The best order of 8 unequal ions in a linear harmonic trap

8 classical particles move on the x axis: 3 of kind A (charge q = 1, trap energy 0.5x² + 0.1x), 3 of kind B (charge q = 1, trap energy 0.5x²) and 2 of kind C (charge q = 4, trap energy 2x² − 2x). A pair at distance r adds qq′/r. Find the order in the ground state, and enclose its energy E₀.

Bounds, including the cost of other orders, are rounded outwards (lower ones down, upper ones up), and the closest rival's energy down and its slack up. Percentages come from the printed bounds.

In a fixed order each pair energy is convex in x′ − x, so it lies above its tangent at trial positions, a constant force qq′/r². The particles then decouple. With G the net force on one from the others and the linear term, minimizing kx²/2 − Gx, where k = q, gives E ≥ E_trial − Σ (kx − G)²/(2k) for that whole order. Take AAABBBCC at −3.245, −2.491, −1.854, −1.267, −0.703, −0.132, 0.868, 2.48. For each later particle, a row gives the distance, the pair energy and the force on that particle.
A₁ | 0.754, 1.32626, 1.75897 | 1.391, 0.718907, 0.51683 | 1.978, 0.505561, 0.25559 | 2.542, 0.393391, 0.15476 | 3.113, 0.321234, 0.10319 | 4.113, 0.972526, 0.23645 | 5.725, 0.69869, 0.12204
A₂ | 0.637, 1.569859, 2.46446 | 1.224, 0.816993, 0.66748 | 1.788, 0.559284, 0.3128 | 2.359, 0.423908, 0.1797 | 3.359, 1.190831, 0.35452 | 4.971, 0.804667, 0.16187
A₃ | 0.587, 1.703578, 2.90218 | 1.151, 0.86881, 0.75483 | 1.722, 0.58072, 0.33724 | 2.722, 1.469508, 0.53986 | 4.334, 0.922935, 0.21295
B₄ | 0.564, 1.77305, 3.14371 | 1.135, 0.881057, 0.77626 | 2.135, 1.873536, 0.87753 | 3.747, 1.067521, 0.2849
B₅ | 0.571, 1.751313, 3.0671 | 1.571, 2.546149, 1.62072 | 3.183, 1.256676, 0.39481
B₆ | 1, 4, 4 | 2.612, 1.531394, 0.58629
C₇ | 1.612, 9.925558, 6.15729
particle | G | kx | slack
A₁ | −3.24783 | −3.245 | 4.0×10⁻⁶
A₂ | −2.48186 | −2.491 | 4.2×10⁻⁵
A₃ | −1.86577 | −1.854 | 6.9×10⁻⁵
B₄ | −1.25715 | −1.267 | 4.9×10⁻⁵
B₅ | −0.71653 | −0.703 | 9.2×10⁻⁵
B₆ | −0.1228 | −0.132 | 4.2×10⁻⁵
C₇ | 3.47179 | 3.472 | 5.5×10⁻⁹
C₈ | 9.92015 | 9.92 | 2.8×10⁻⁹
The rows' pair energies sum to 4.936569 + 5.365542 + 5.545551 + 5.595164 + 5.554138 + 5.531394 + 9.925558, and the trap adds 17.497320. The minimum for AAABBBCC is therefore in [59.95093, 59.95124].

trial for AAABBBCC | lower | upper | gap/E₀
equal spacing 0.8 from −3.6, matched to the equilibrium | −57 | 69 | 210%
equilibrium rounded to 0.1 | 59.44 | 60.00 | 0.93%
equilibrium rounded to 0.01 | 59.925 | 59.953 | 0.047%
equilibrium rounded to 0.001 | 59.95093 | 59.95124 | 0.00052%

The closest rival, AABABBCC, taken at −3.24, −2.49, −1.85, −1.27, −0.7, −0.13, 0.87, 2.48, has the unbalanced forces −0.03, 0.047, −0.012, 0.067, −0.095, 0.011, −0.025, 0.017, so it can't go below its energy less its slack, 60.0099 − 0.0086 = 60.0013. Certifying all 560 orders at their equilibria, in interval arithmetic, took 1.2 s. The table has the lowest 14 and the highest two.
rank | order | spacings | E, at least
1 | AAABBBCC | 0.75, 0.64, 0.59, 0.56, 0.57, 1.00, 1.61 | 59.95122
2 | AABABBCC | 0.76, 0.64, 0.58, 0.56, 0.57, 1.00, 1.61 | 60.0096
3 | AABBABCC | 0.76, 0.64, 0.58, 0.56, 0.57, 1.00, 1.61 | 60.065
4 | ABAABBCC | 0.76, 0.63, 0.58, 0.57, 0.57, 1.00, 1.61 | 60.072
5 | AABBBACC | 0.76, 0.64, 0.58, 0.56, 0.57, 1.00, 1.61 | 60.122
6 | ABABABCC | 0.76, 0.63, 0.58, 0.56, 0.57, 1.00, 1.61 | 60.129
7 | BAAABBCC | 0.74, 0.63, 0.58, 0.57, 0.57, 1.00, 1.61 | 60.147
8 | ABABBACC | 0.76, 0.63, 0.58, 0.56, 0.57, 1.00, 1.61 | 60.186
9 | ABBAABCC | 0.76, 0.63, 0.58, 0.56, 0.57, 1.00, 1.61 | 60.187
10 | BAABABCC | 0.74, 0.63, 0.58, 0.56, 0.57, 1.00, 1.61 | 60.204
11 | ABBABACC | 0.76, 0.63, 0.58, 0.56, 0.57, 1.00, 1.61 | 60.244
12 | BAABBACC | 0.74, 0.63, 0.58, 0.56, 0.57, 1.00, 1.61 | 60.261
13 | BABAABCC | 0.74, 0.63, 0.58, 0.56, 0.57, 1.00, 1.61 | 60.262
14 | ABBBAACC | 0.76, 0.63, 0.58, 0.56, 0.57, 1.00, 1.61 | 60.300
559 | CCBBABAA | 1.52, 0.86, 0.51, 0.51, 0.54, 0.59, 0.71 | 72.22
560 | CCBBBAAA | 1.52, 0.86, 0.52, 0.51, 0.54, 0.59, 0.71 | 72.27
The first equilibrium's energy is at most 59.95123. So 59.95122 ≤ E₀ ≤ 59.95123, and the ground state is AAABBBCC. Any other order costs at least 0.058 more, about 0.097% of E₀.